A one-dimensional cluster ABCD with contact forces

The real line holds one particle A of mass 4, one particle B of mass 2, one particle C of mass 1 and one particle D of mass 2. H = Σpᵢ²/2mᵢ + Σgᵢⱼδ(xᵢ − xⱼ) over six pairs (ħ = 1), where g(AB) = −1, g(AC) = −1, g(AD) = −1, g(BC) = 1, g(BD) = −2 and g(CD) = −1. Is ABCD stable, and where is the bottom E of its spectrum?

Decimal bounds, including those on the margin of stability, are rounded outwards (lower ones down, upper ones up). Percentages come from the printed bounds.

A pair of reduced mass μ has the cusp exp(−κ|x|), with κ = −μg: κ(AB) = 1 × 4/3 = 4/3, κ(AC) = 1 × 4/5 = 4/5, κ(AD) = 1 × 4/3 = 4/3, κ(BC) = −1 × 2/3 = −2/3, κ(BD) = 2 × 1 = 2 and κ(CD) = 1 × 2/3 = 2/3. So AB is bound at −½ × 4/3 × 1 = −2/3, AC is bound at −½ × 4/5 × 1 = −2/5, AD is bound at −½ × 4/3 × 1 = −2/3, BD is bound at −½ × 2 × 2 = −2 and CD is bound at −½ × 2/3 × 1 = −1/3.

Hall–Post: the internal kinetic energy is the sum of the pairs' relative ones with weights (mᵢ + mⱼ)/9, and each weight divides that pair's energy. Dropping the BC repulsion leaves E ≥ −(2/3)/(2/3) − (2/5)/(5/9) − (2/3)/(2/3) − 2/(4/9) − (1/3)/(1/3) = −411/50 = −8.2200.

Barta: E is at least the least Hψ/ψ of any positive ψ. The product ψ of the six cusps cancels every δ, and decays in each gap at the rate a = Σκ of the pairs spanning it. With vᵢ = −∂ᵢ ln ψ/mᵢ, the twelve orderings up to reflection have
ordering | a | v | Hψ/ψ = −Σ½mv² | probability
ABCD | 52/15, 52/15, 4 | −13/15, 0, −8/15, 2 | −254/45 | 0.0251
ABDC | 52/15, 52/15, 4/5 | −13/15, 0, 4/3, 4/5 | −18/5 | 0.1253
ACBD | 52/15, 8/3, 4 | −13/15, 4/5, −2/3, 2 | −94/15 | 0.0326
ACDB | 52/15, 8/3, 8/3 | −13/15, 4/5, 0, 4/3 | −18/5 | 0.0489
ADBC | 52/15, 24/5, 4/5 | −13/15, −2/3, 2, 4/5 | −94/15 | 0.0905
ADCB | 52/15, 24/5, 8/3 | −13/15, −2/3, 32/15, 4/3 | −6 | 0.0272
BACD | 8/3, 52/15, 4 | −4/3, −1/5, −8/15, 2 | −6 | 0.0326
BADC | 8/3, 52/15, 4/5 | −4/3, −1/5, 4/3, 4/5 | −178/45 | 0.1629
BCAD | 8/3, 24/5, 4 | −4/3, −32/15, 1/5, 2 | −122/15 | 0.0235
BDAC | 8/3, 8/3, 4/5 | −4/3, 0, 7/15, 4/5 | −38/15 | 0.2118
CABD | 4/5, 8/3, 4 | −4/5, −7/15, −2/3, 2 | −26/5 | 0.1412
CBAD | 4/5, 24/5, 4 | −4/5, −2, 1/5, 2 | −42/5 | 0.0784
The least value, in CBAD, proves E ≥ −42/5 = −8.4000. The probabilities go as 1/Πa, and averaging with their unrounded values gives E ≤ −62801/13465 ≤ −4.6640.

The v need not be a gradient. Squaring ∂ᵢ + mᵢvᵢ proves E ≥ −max Σ½mv² whenever the separation speeds of two neighbours, before and after their exchange, add up to at least −2g: 2 for AB, 2 for AC, 2 for AD, −2 for BC, 4 for BD and 2 for CD. The optimum rounds to this, with v reversed and negated in mirror images.
ordering | v | Σ½mv²
ABCD | −0.82, 0.12, −0.6, 1.84 | 4.9248
ABDC | −0.91, −0.32, 1.58, 1.14 | 4.9048
ACBD | −0.8, 0.74, −0.54, 1.75 | 4.9079
ACDB | −0.97, 0.37, 0.02, 1.73 | 4.94355
ADBC | −0.87, −0.35, 1.75, 0.7 | 4.9438
ADCB | −0.89, −0.31, 2.04, 1.09 | 4.9492
BACD | −1.27, −0.21, −0.23, 1.8 | 4.96755
BADC | −1.57, −0.16, 1.28, 1.25 | 4.93575
BCAD | −0.84, −1.9, 0.12, 1.54 | 4.911
BDAC | −1.85, 0.04, 0.6, 1.26 | 4.9379
CABD | −1.05, −0.59, −0.2, 1.91 | 4.93555
CBAD | −0.57, −1.51, 0.1, 1.58 | 4.95895
In BDAC, for instance, BD has 1.89 + 2.11 = 4 with DBAC, DA has 0.56 + 1.44 = 2 with BADC and AC has 0.66 + 1.34 = 2 with BDCA. Hence E ≥ −4.96755.

For an upper bound, let the rate in a gap depend freely on the two groups that it separates: a = 3.6 for A–BCD, 3.1 for B–ACD, 0.99 for C–ABD, 3.7 for D–ABC, 3.7 for AB–CD, 3.1 for AC–BD and 4.5 for AD–BC.
ordering | probability, rounded to sum to 1 | v | Σ½mv² | contacts Σga
ABCD | 0.0329 | −0.9, −0.05, 0, 1.85 | 5.045 | −3.6 + 3.7 − 3.7 = −3.6
ABDC | 0.1231 | −0.9, −0.05, 1.355, 0.99 | 3.949 | −3.6 − 7.4 − 0.99 = −11.99
ACBD | 0.0393 | −0.9, 0.5, −0.3, 1.85 | 5.258 | −3.6 + 3.1 − 7.4 = −7.9
ACDB | 0.0469 | −0.9, 0.5, 0, 1.55 | 4.148 | −3.6 − 3.1 − 6.2 = −12.9
ADBC | 0.1012 | −0.9, −0.45, 1.755, 0.99 | 5.393 | −3.6 − 9 + 0.99 = −11.61
ADCB | 0.0323 | −0.9, −0.45, 1.4, 1.55 | 5.205 | −3.6 − 4.5 + 3.1 = −5
BACD | 0.0382 | −1.55, −0.15, 0, 1.85 | 5.870 | −3.1 − 3.7 − 3.7 = −10.5
BADC | 0.1429 | −1.55, −0.15, 1.355, 0.99 | 4.774 | −3.1 − 3.7 − 0.99 = −7.79
BCAD | 0.0314 | −1.55, −1.4, 0.2, 1.85 | 6.885 | 3.1 − 4.5 − 3.7 = −5.1
BDAC | 0.1705 | −1.55, 0, 0.5275, 0.99 | 3.449 | −6.2 − 3.1 − 0.99 = −10.29
CABD | 0.1429 | −0.99, −0.5275, −0.3, 1.85 | 4.559 | −0.99 − 3.1 − 7.4 = −11.49
CBAD | 0.0984 | −0.99, −1.755, 0.2, 1.85 | 7.073 | 0.99 − 4.5 − 3.7 = −7.21
The unrounded entries give E ≤ −4.8007, and sums of 3, 8 and 24 such functions give −4.8242, −4.8455 and −4.8539 (0.79 s).

Against E ≤ −4.8539, relative gaps are 69% for Hall–Post, 73% for Barta and 1.7% for the unrounded v, whose bound is −4.9361 (20 ms). Dropping the BC repulsion lowers that to −5.667. Uncertified, the optimum's multipliers (and the trial state) give probability 0.136 (0.156) to BDAC, 0.133 (0.139) to CABD and 0.130 (0.136) to BADC, the trial state's three likeliest orderings, while ⟨δ⟩ is 1.95 (1.98) for AB, 0.93 (0.91) for AC, 2.06 (2.05) for AD, 0.52 (0.60) for BC, 2.28 (2.27) for BD and 0.89 (0.84) for CD.

The same bound on the fragments gives thresholds of at least −4.3344 for C + ABD, −12/5 for AC + BD, at least −2.0709 for A + BCD, at least −1.8518 for B + ACD, −1 for AB + CD, at least −0.8316 for D + ABC and −2/3 for AD + BC. So ABCD is stable, by at least 0.5195, or about 11% of |E|.